A bound from hypervirial identities for a quadratic-plus-quartic potential in five dimensions

(a) A particle in five dimensions has H = −∇² + V with V = r⁴/4 + 9r² (ħ²/2m = 1). E₀ is its lowest energy with angular momentum ℓ = 3. Bound E₀ from below using only the relations between the moments of an eigenstate.
(b) As in (a), with V = 4r⁴ + 9r².
(c) As in (a), with V = 9r⁴ + 9r².

Bounds are rounded outwards (lower ones down, upper ones up). Gaps and percentages come from the rounded numbers as printed.

(a) Writing ψ = r³Yf(r), with Y a spherical harmonic, makes f a radial function in 11 dimensions, with ∇²f = f″ + 10f′/r and weight r¹⁰.

In an eigenstate the commutator of H with rⁿ⁺¹ d/dr averages to zero. Eliminating f′² by the equation of motion leaves E⟨rⁿ⟩ = ⟨rⁿV + rⁿ⁺¹V′/(2n + 2)⟩ − (n(n − 9)(n + 9)/(4(n + 1)))⟨rⁿ⁻²⟩. A combination of these reads E⟨w⟩ = ⟨wU⟩, and if its weight w(r) is positive then E ≥ inf U.

Here
  n = 2: E⟨r²⟩ = ⟨5r⁶/12 + 12r⁴ + 77/6⟩
The weight w = r² gives wU = 5r⁶/12 + 12r⁴ + 77/6, and
  r²(U − 101/4) = 5r⁶/12 + 12r⁴ − 101r²/4 + 77/6 = (r² − 1)²(5r²/12 + 77/6) ≥ 0
so E₀ ≥ 101/4 > 25.2.

Upper bound. The mean energy of any trial state is at least E₀. The state f = e^(−ar²/2) has ⟨rⁿ⁺²⟩/⟨rⁿ⟩ = (n + 11)/(2a), and kinetic energy 11a/2. So ⟨H⟩ = 11a/2 + 143/(16a²) + 99/(2a), which has a minimum near a = 3.17, and a = 3 gives E₀ ≤ 33/2 + 143/144 + 33/2 = 4895/144 < 34.0.

So 25.2 ≤ E₀ ≤ 34.0, a gap of 26% of the height above the bottom of the well. Numerically (uncertified) E₀ ≈ 33.94. On the same scale the lower bound misses it by 26%, and the upper by 0.18%.

(b) Here
  n = 2: E⟨r²⟩ = ⟨20r⁶/3 + 12r⁴ + 77/6⟩
The weight w = r² gives wU = 20r⁶/3 + 12r⁴ + 77/6, and
  r²(U − 117/4) = 20r⁶/3 + 12r⁴ − 117r²/4 + 77/6 = (r² − 3/4)²(20r²/3 + 22) + 11/24 ≥ 0
so E₀ ≥ 117/4 = 29.25.

Upper bound. Take f = φ = √r·e^(−5r²/2), so that f′/φ = 1/(2r) − 5r. Averaging over the normalized φ², ⟨rⁿ⁺²⟩/⟨rⁿ⟩ = (n + 12)/10, so ⟨1/r²⟩ = 1, ⟨r²⟩ = 6/5 and ⟨r⁴⟩ = 42/25. Then
  kinetic = ⟨25r² − 5 + 1/(4r²)⟩ = 30 − 5 + 1/4 = 101/4
  potential = ⟨4r⁴ + 9r²⟩ = 168/25 + 54/5 = 438/25
and E₀ ≤ 101/4 + 438/25 = 4277/100 = 42.77.

So 29.25 ≤ E₀ ≤ 42.77, a gap of 32% of the height above the bottom of the well. Numerically (uncertified) E₀ ≈ 42.746. On the same scale the lower bound misses it by 32%, and the upper by 0.056%.

(c) Here
  n = 2: E⟨r²⟩ = ⟨15r⁶ + 12r⁴ + 77/6⟩
The weight w = r² gives wU = 15r⁶ + 12r⁴ + 77/6, and
  r²(U − 169/5) = 15r⁶ + 12r⁴ − 169r²/5 + 77/6 = 15r²(r² − 3/5)² + 30(r² − 49/75)² + 7/250 ≥ 0
so E₀ ≥ 169/5 = 33.8.

Upper bound. Take f = φ = √r·e^(−3r²), so that f′/φ = 1/(2r) − 6r. Averaging over the normalized φ², ⟨rⁿ⁺²⟩/⟨rⁿ⟩ = (n + 12)/12, so ⟨1/r²⟩ = 6/5, ⟨r²⟩ = 1 and ⟨r⁴⟩ = 7/6. Then
  kinetic = ⟨36r² − 6 + 1/(4r²)⟩ = 36 − 6 + 3/10 = 303/10
  potential = ⟨9r⁴ + 9r²⟩ = 21/2 + 9 = 39/2
and E₀ ≤ 303/10 + 39/2 = 249/5 = 49.8.

So 33.8 ≤ E₀ ≤ 49.8, a gap of 32% of the height above the bottom of the well. Numerically (uncertified) E₀ ≈ 49.77. On the same scale the lower bound misses it by 32%, and the upper by 0.060%.